A sum of squares for the transverse-field Ising model on a triangle

Each site has a spin ½ with Pauli matrices X, Y, Z, and a string is a product of these. Enclose the lowest eigenvalue E₀ of
  (a) H = 2Z₁Z₂ + 2Z₁Z₃ + Z₂Z₃ − X₁ − 2X₂ − 2X₃
  (b) H = −3Z₁Z₂ − 3Z₁Z₃ − 3Z₂Z₃ − X₁ − X₂ − X₃

Bounds are rounded outwards (lower ones down, upper ones up). Unless stated otherwise, percentages come from the rounded numbers as printed.

(a) Giving each term its own lowest eigenvalue, E₀ ≥ −10. The aim is to write the energy as a constant plus squares A†A, whose means cannot be negative. H is unchanged by the site permutation (2 3). Average the ground state over the group that this generates, and write ≃ between operators that then have equal means. Then H ≃ 4Z₁Z₂ + Z₂Z₃ − X₁ − 4X₂. In A†A, two strings with real coefficients leave a cross term only if they commute, and a relative factor i reverses that. Take
  A₁ = 7 + 4Z₁Z₂ + 6Z₁Z₃ + 3Z₂Z₃ − 6X₁
    A₁² = 146 + 92Z₁Z₂ + 108Z₁Z₃ + 90Z₂Z₃ − 84X₁ − 36X₁Z₂Z₃ ≃ 146 + 200Z₁Z₂ + 90Z₂Z₃ − 84X₁ − 36X₁Z₂Z₃
  A₂ = 9Z₁Z₂ + 4X₂ − 10iZ₁Y₂ + iY₁Z₃
    A₂†A₂ = 198 − 180X₂ + 18X₁Z₂Z₃ + 80Z₁Z₂
Let W = A₁² + 2A₂†A₂, and compare it with the energy term by term:
operator | coefficient in W | in 90H
Z₁Z₂ | 200 + 2·80 = 360 | 360
Z₂Z₃ | 90 | 90
X₁ | −84 | −90
X₂ | 2·(−180) = −360 | −360
X₁Z₂Z₃ | −36 + 2·18 = 0 | 0
1 | 146 + 2·198 = 542 | 0
So 90H ≃ W − 542 − 6X₁. As ⟨W⟩ ≥ 0 and no string's mean exceeds 1 in size, E₀ ≥ (−542 − 6)/90 = −274/45 ≥ −6.0889.

For an upper bound, take the state (unnormalized, with Z = 1 on ↑):
  |↑↑↑⟩ + 2|↑↑↓⟩ + 2|↑↓↑⟩ + 3|↑↓↓⟩ + 3|↓↑↑⟩ + 2|↓↑↓⟩ + 2|↓↓↑⟩ + |↓↓↓⟩ on sites 1, 2 and 3, with ⟨X₁⟩ = 7/9, ⟨X₂⟩ = ⟨X₃⟩ = 8/9, ⟨Z₁Z₂⟩ = ⟨Z₁Z₃⟩ = −4/9, ⟨Z₂Z₃⟩ = 1/9
This gives ⟨H⟩ = 2·(−4/9) + 2·(−4/9) + 1/9 − 7/9 − 2·(8/9) − 2·(8/9) = −6.

Hence −6.0889 ≤ E₀ ≤ −6, a gap of 1.5% of the trial energy's depth below the spectrum's mean (at 0). Numerically (uncertified) E₀ ≈ −6.0000, so the lower bound has all of the slack. Of the unrounded lower bound's slack in the ground state, in shares rounded to add up, the squares in turn hold 72%, 11%, and the leftover terms 17%.

(b) Term by term, E₀ ≥ −12. H is unchanged by the site permutations (1 2 3) and (1 2). Average the ground state over the group that these generate, and write ≃ between operators that then have equal means. Then H ≃ −9Z₁Z₂ − 3X₁. Take
  A₁ = 3Z₁Z₂ − 8X₁ − 8iY₁Z₂ − iZ₂Y₃
    A₁†A₁ = 138 − 48X₁ − 128Z₁Z₂ + 16Y₁Y₃ ≃ 138 − 48X₁ − 128Z₁Z₂ + 16Y₁Y₂
  A₂ = 6Z₁ − 6Z₃ − iY₁ + iY₃
    A₂†A₂ = 74 − 72Z₁Z₃ − 12X₁ − 12X₃ − 2Y₁Y₃ ≃ 74 − 72Z₁Z₂ − 24X₁ − 2Y₁Y₂
Let W = A₁†A₁ + 8A₂†A₂:
operator | in W | in 80H
Z₁Z₂ | −128 + 8·(−72) = −704 | −720
X₁ | −48 + 8·(−24) = −240 | −240
Y₁Y₂ | 16 + 8·(−2) = 0 | 0
1 | 138 + 8·74 = 730 | 0
So 80H ≃ W − 730 − 16Z₁Z₂. Thus E₀ ≥ (−730 − 16)/80 = −9.325.

For an upper bound, start from the uniform mixture with Z₁Z₃ = Z₂Z₃ = 1. With c = cos θ and s = sin θ, U = exp(iθG/2) has U†PU = cP + i·sPG if P anticommutes with G. Apply U in turn for
  G = Y₂Z₃, c₁ = 40/41, s₁ = −9/41
  G = Z₁Y₃, c₂ = 40/41, s₂ = −9/41
  G = Y₁Z₃, c₃ = 40/41, s₃ = −9/41
Only products of the fixed strings have nonzero means in the starting state, so ⟨Z₁Z₂⟩ = c₁c₃ = 1600/1681, ⟨Z₁Z₃⟩ = c₂c₃ = 1600/1681, ⟨Z₂Z₃⟩ = c₁c₂ = 1600/1681, ⟨X₁⟩ = −c₂s₃ = 360/1681, ⟨X₂⟩ = −s₁ = 9/41, ⟨X₃⟩ = −s₂c₃ = 360/1681. This gives ⟨H⟩ = −3·(1600/1681) − 3·(1600/1681) − 3·(1600/1681) − 360/1681 − 9/41 − 360/1681 ≤ −9.2141.

Hence −9.325 ≤ E₀ ≤ −9.2141, a gap of 1.2% of the trial energy's depth below the spectrum's mean (at 0). Numerically E₀ ≈ −9.2915, so the upper bound has 70% of the slack. The squares hold 75%, 3%, and the leftover terms 22%.